Anticommuting sets for the Majorana–Hubbard model on a graph of six sites and ten bonds

The γᵢ are Hermitian, with γᵢγⱼ + γⱼγᵢ = 2δᵢⱼ, and act on 8 states, of both fermion parities. A string is a Hermitian product such as iγ₁γ₂, and squares to 1. Enclose the lowest eigenvalue E₀ of
  (a) H = −2iγ₁γ₂ + iγ₁γ₃ − 2iγ₁γ₄ + iγ₂γ₄ − 2iγ₂γ₅ + iγ₂γ₆ + iγ₃γ₄ − 2iγ₃γ₅ − 2iγ₃γ₆ − 2iγ₄γ₆ + 2γ₁γ₂γ₃γ₅ + 3γ₁γ₂γ₃γ₆ + 3γ₂γ₃γ₄γ₅ + 2γ₂γ₃γ₅γ₆
  (b) H = iγ₁γ₂ + iγ₁γ₃ − iγ₁γ₄ + 3iγ₂γ₄ − iγ₂γ₅ + iγ₂γ₆ + iγ₃γ₄ + 3iγ₃γ₅ + iγ₃γ₆ − iγ₄γ₆ − γ₁γ₂γ₃γ₅ + 3γ₁γ₂γ₃γ₆ − γ₂γ₃γ₄γ₅ − γ₂γ₃γ₅γ₆

Bounds are rounded outwards (lower ones down, upper ones up). Percentages come from the rounded numbers as printed.

(a) Giving each term its own lowest eigenvalue, E₀ ≥ −26. These terms anticommute:
  iγ₁γ₂ with iγ₁γ₃, iγ₁γ₄, iγ₂γ₄, iγ₂γ₅, iγ₂γ₆, γ₂γ₃γ₄γ₅, γ₂γ₃γ₅γ₆
  iγ₁γ₃ with iγ₁γ₄, iγ₃γ₄, iγ₃γ₅, iγ₃γ₆, γ₂γ₃γ₄γ₅, γ₂γ₃γ₅γ₆
  iγ₁γ₄ with iγ₂γ₄, iγ₃γ₄, iγ₄γ₆, γ₁γ₂γ₃γ₅, γ₁γ₂γ₃γ₆, γ₂γ₃γ₄γ₅
  iγ₂γ₄ with iγ₂γ₅, iγ₂γ₆, iγ₃γ₄, iγ₄γ₆, γ₁γ₂γ₃γ₅, γ₁γ₂γ₃γ₆, γ₂γ₃γ₅γ₆
  iγ₂γ₅ with iγ₂γ₆, iγ₃γ₅, γ₁γ₂γ₃γ₆
  iγ₂γ₆ with iγ₃γ₆, iγ₄γ₆, γ₁γ₂γ₃γ₅, γ₂γ₃γ₄γ₅
  iγ₃γ₄ with iγ₃γ₅, iγ₃γ₆, iγ₄γ₆, γ₁γ₂γ₃γ₅, γ₁γ₂γ₃γ₆, γ₂γ₃γ₅γ₆
  iγ₃γ₅ with iγ₃γ₆, γ₁γ₂γ₃γ₆
  iγ₃γ₆ with iγ₄γ₆, γ₁γ₂γ₃γ₅, γ₂γ₃γ₄γ₅
  iγ₄γ₆ with γ₁γ₂γ₃γ₆, γ₂γ₃γ₄γ₅, γ₂γ₃γ₅γ₆
  γ₁γ₂γ₃γ₅ with γ₁γ₂γ₃γ₆, γ₂γ₃γ₄γ₅, γ₂γ₃γ₅γ₆
  γ₁γ₂γ₃γ₆ with γ₂γ₃γ₅γ₆
  γ₂γ₃γ₄γ₅ with γ₂γ₃γ₅γ₆
A sum Σ aP of mutually anticommuting strings squares to Σ a², so it is at least −√(Σ a²). Splitting the terms into such groups,
  −2iγ₁γ₂ + iγ₁γ₃ − 2iγ₁γ₄ ≥ −√(4 + 1 + 4) = −3
  iγ₂γ₄ + iγ₃γ₄ + 2γ₁γ₂γ₃γ₅ + 3γ₁γ₂γ₃γ₆ + 2γ₂γ₃γ₅γ₆ ≥ −√(1 + 1 + 4 + 9 + 4) = −√19
  −2iγ₂γ₅ − 2iγ₃γ₅ ≥ −√(4 + 4) = −2√2
  3γ₂γ₃γ₄γ₅ + iγ₂γ₆ − 2iγ₃γ₆ − 2iγ₄γ₆ ≥ −√(9 + 1 + 4 + 4) = −3√2
and E₀ ≥ −3 − 5√2 − √19 ≥ −14.4300.

Putting a = ⟨P⟩ gives Σ⟨P⟩² ≤ 1 on any such set. These inequalities can be added with weights, even where the sets overlap. The weighted sets
  1 × {iγ₁γ₂, iγ₁γ₃, iγ₁γ₄, γ₂γ₃γ₄γ₅}
  1 × {iγ₂γ₆, iγ₃γ₆, γ₁γ₂γ₃γ₅, γ₂γ₃γ₄γ₅}
  1 × {iγ₂γ₅, iγ₃γ₅, γ₁γ₂γ₃γ₆}
  1 × {iγ₂γ₄, iγ₃γ₄, iγ₄γ₆, γ₁γ₂γ₃γ₆, γ₂γ₃γ₅γ₆}
add up to ⟨iγ₁γ₂⟩² + ⟨iγ₁γ₃⟩² + ⟨iγ₁γ₄⟩² + ⟨iγ₂γ₄⟩² + ⟨iγ₂γ₅⟩² + ⟨iγ₂γ₆⟩² + ⟨iγ₃γ₄⟩² + ⟨iγ₃γ₅⟩² + ⟨iγ₃γ₆⟩² + ⟨iγ₄γ₆⟩² + ⟨γ₁γ₂γ₃γ₅⟩² + 2⟨γ₁γ₂γ₃γ₆⟩² + 2⟨γ₂γ₃γ₄γ₅⟩² + ⟨γ₂γ₃γ₅γ₆⟩² ≤ 4. By Cauchy–Schwarz, with each squared coupling divided by its coefficient in that sum,
  ⟨H⟩² ≤ 4·(4 + 1 + 4 + 1 + 4 + 1 + 1 + 4 + 4 + 4 + 4 + 9/2 + 9/2 + 4) = 180,
so E₀ ≥ −6√5 ≥ −13.4165.

For an upper bound, start from the state with iγ₁γ₂ = iγ₃γ₅ = iγ₄γ₆ = 1. With c = cos θ and s = sin θ, U = exp(iθG/2) has U†PU = cP + i·sPG if P anticommutes with G. Apply U in turn for
  G = iγ₅γ₆, c₁ = 4/5, s₁ = 3/5
  G = iγ₂γ₆, c₂ = 15/17, s₂ = −8/17
  G = iγ₁γ₅, c₃ = 12/13, s₃ = −5/13
Only products of the fixed strings have nonzero means in the starting state, so ⟨iγ₁γ₂⟩ = c₂c₃ = 180/221, ⟨iγ₁γ₃⟩ = c₁s₃ = −4/13, ⟨iγ₁γ₄⟩ = ⟨γ₂γ₃γ₅γ₆⟩ = −s₁s₃ = 3/13, ⟨iγ₂γ₄⟩ = c₁s₂ = −32/85, ⟨iγ₂γ₅⟩ = −c₂s₃ = 75/221, ⟨iγ₂γ₆⟩ = ⟨iγ₃γ₄⟩ = 0, ⟨iγ₃γ₅⟩ = c₁c₃ = 48/65, ⟨iγ₃γ₆⟩ = s₁c₂ = 9/17, ⟨iγ₄γ₆⟩ = c₁c₂ = 12/17, ⟨γ₁γ₂γ₃γ₅⟩ = −c₁c₂ = −12/17, ⟨γ₁γ₂γ₃γ₆⟩ = −s₁c₃ = −36/65, ⟨γ₂γ₃γ₄γ₅⟩ = s₂c₃ = −96/221. This gives ⟨H⟩ = −2·(180/221) − 4/13 − 2·(3/13) − 32/85 − 2·(75/221) − 2·(48/65) − 2·(9/17) − 2·(12/17) + 2·(−12/17) + 3·(−36/65) + 3·(−96/221) + 2·(3/13) ≤ −11.3158.

Hence −13.4165 ≤ E₀ ≤ −11.3158, a gap of 19% of the trial energy's depth below the spectrum's mean (at 0). Numerically (uncertified) E₀ ≈ −11.3366, so the lower bound has over 99% of the slack. In the numerical ground state the sets have Σ⟨P⟩² ≈ 1.00, 0.99, 0.99, 1.00. Equality in the bound would need, among other things, ⟨γ₂γ₃γ₅γ₆⟩ ≈ −0.60, ⟨iγ₁γ₄⟩ ≈ 0.60 and ⟨iγ₂γ₅⟩ ≈ 0.60, where that state has 0.22, 0.22 and 0.36.

(b) Term by term, E₀ ≥ −20. Grouping the terms,
  iγ₁γ₂ − iγ₂γ₅ + iγ₂γ₆ ≥ −√(1 + 1 + 1) = −√3
  iγ₁γ₃ + 3iγ₃γ₅ + iγ₃γ₆ ≥ −√(1 + 9 + 1) = −√11
  −iγ₁γ₄ + 3iγ₂γ₄ + iγ₃γ₄ − γ₁γ₂γ₃γ₅ + 3γ₁γ₂γ₃γ₆ ≥ −√(1 + 9 + 1 + 1 + 9) = −√21
  −γ₂γ₃γ₄γ₅ − iγ₄γ₆ − γ₂γ₃γ₅γ₆ ≥ −√(1 + 1 + 1) = −√3
and E₀ ≥ −2√3 − √11 − √21 ≥ −11.3634.

The weighted sets
  2 × {iγ₁γ₂, iγ₁γ₃, iγ₁γ₄, γ₂γ₃γ₄γ₅}
  3 × {iγ₁γ₂, iγ₂γ₄, iγ₂γ₅, iγ₂γ₆}
  4 × {iγ₁γ₃, iγ₃γ₄, iγ₃γ₅, iγ₃γ₆}
  2 × {iγ₂γ₆, iγ₃γ₆, γ₁γ₂γ₃γ₅, γ₂γ₃γ₄γ₅}
  4 × {iγ₁γ₄, iγ₂γ₄, iγ₃γ₄, γ₁γ₂γ₃γ₅, γ₁γ₂γ₃γ₆}
  5 × {iγ₂γ₅, iγ₃γ₅, γ₁γ₂γ₃γ₆}
  6 × {iγ₂γ₄, iγ₃γ₄, iγ₄γ₆, γ₁γ₂γ₃γ₆, γ₂γ₃γ₅γ₆}
add up to 5⟨iγ₁γ₂⟩² + 6⟨iγ₁γ₃⟩² + 6⟨iγ₁γ₄⟩² + 13⟨iγ₂γ₄⟩² + 8⟨iγ₂γ₅⟩² + 5⟨iγ₂γ₆⟩² + 14⟨iγ₃γ₄⟩² + 9⟨iγ₃γ₅⟩² + 6⟨iγ₃γ₆⟩² + 6⟨iγ₄γ₆⟩² + 6⟨γ₁γ₂γ₃γ₅⟩² + 15⟨γ₁γ₂γ₃γ₆⟩² + 4⟨γ₂γ₃γ₄γ₅⟩² + 6⟨γ₂γ₃γ₅γ₆⟩² ≤ 26. By Cauchy–Schwarz,
  ⟨H⟩² ≤ 26·(1/5 + 1/6 + 1/6 + 9/13 + 1/8 + 1/5 + 1/14 + 9/9 + 1/6 + 1/6 + 1/6 + 9/15 + 1/4 + 1/6) = 3013/28,
so E₀ ≥ −10.3734.

For an upper bound, start from the uniform mixture with γ₂γ₃γ₄γ₅ = 1, γ₁γ₂γ₃γ₆ = −1. Apply U in turn for
  G = γ₁γ₂γ₅γ₆, c₁ = 3/5, s₁ = −4/5
  G = γ₁γ₃γ₅γ₆, c₂ = 4/5, s₂ = −3/5
  G = γ₂γ₄γ₅γ₆, c₃ = 24/25, s₃ = 7/25
Then ⟨iγ₁γ₂⟩ = −c₁c₂s₃ = −84/625, ⟨iγ₁γ₃⟩ = ⟨iγ₁γ₄⟩ = ⟨iγ₂γ₆⟩ = ⟨iγ₄γ₆⟩ = ⟨γ₁γ₂γ₃γ₅⟩ = 0, ⟨iγ₂γ₄⟩ = s₁ = −4/5, ⟨iγ₂γ₅⟩ = −c₁s₂ = 9/25, ⟨iγ₃γ₄⟩ = c₁s₂c₃ = −216/625, ⟨iγ₃γ₅⟩ = s₁c₃ = −96/125, ⟨iγ₃γ₆⟩ = −s₃ = −7/25, ⟨γ₁γ₂γ₃γ₆⟩ = −c₁c₂ = −12/25, ⟨γ₂γ₃γ₄γ₅⟩ = c₃ = 24/25, ⟨γ₂γ₃γ₅γ₆⟩ = c₁s₂s₃ = −63/625. This gives ⟨H⟩ = −84/625 + 3·(−4/5) − 9/25 − 216/625 + 3·(−96/125) − 7/25 + 3·(−12/25) − 24/25 + 63/625 = −8.1232.

Hence −10.3734 ≤ E₀ ≤ −8.1232, a gap of 28% of the trial energy's depth below the spectrum's mean (at 0). Numerically E₀ ≈ −8.5060, so the lower bound has 83% of the slack. In the ground state the sets have Σ⟨P⟩² ≈ 0.95, 0.87, 0.87, 1.00, 1.00, 0.95, 1.00. Equality in the bound would need, among other things, ⟨iγ₂γ₆⟩ ≈ −0.50, ⟨γ₁γ₂γ₃γ₅⟩ ≈ 0.42 and ⟨iγ₁γ₄⟩ ≈ 0.42, where that state has 0.29, −0.28 and 0.18.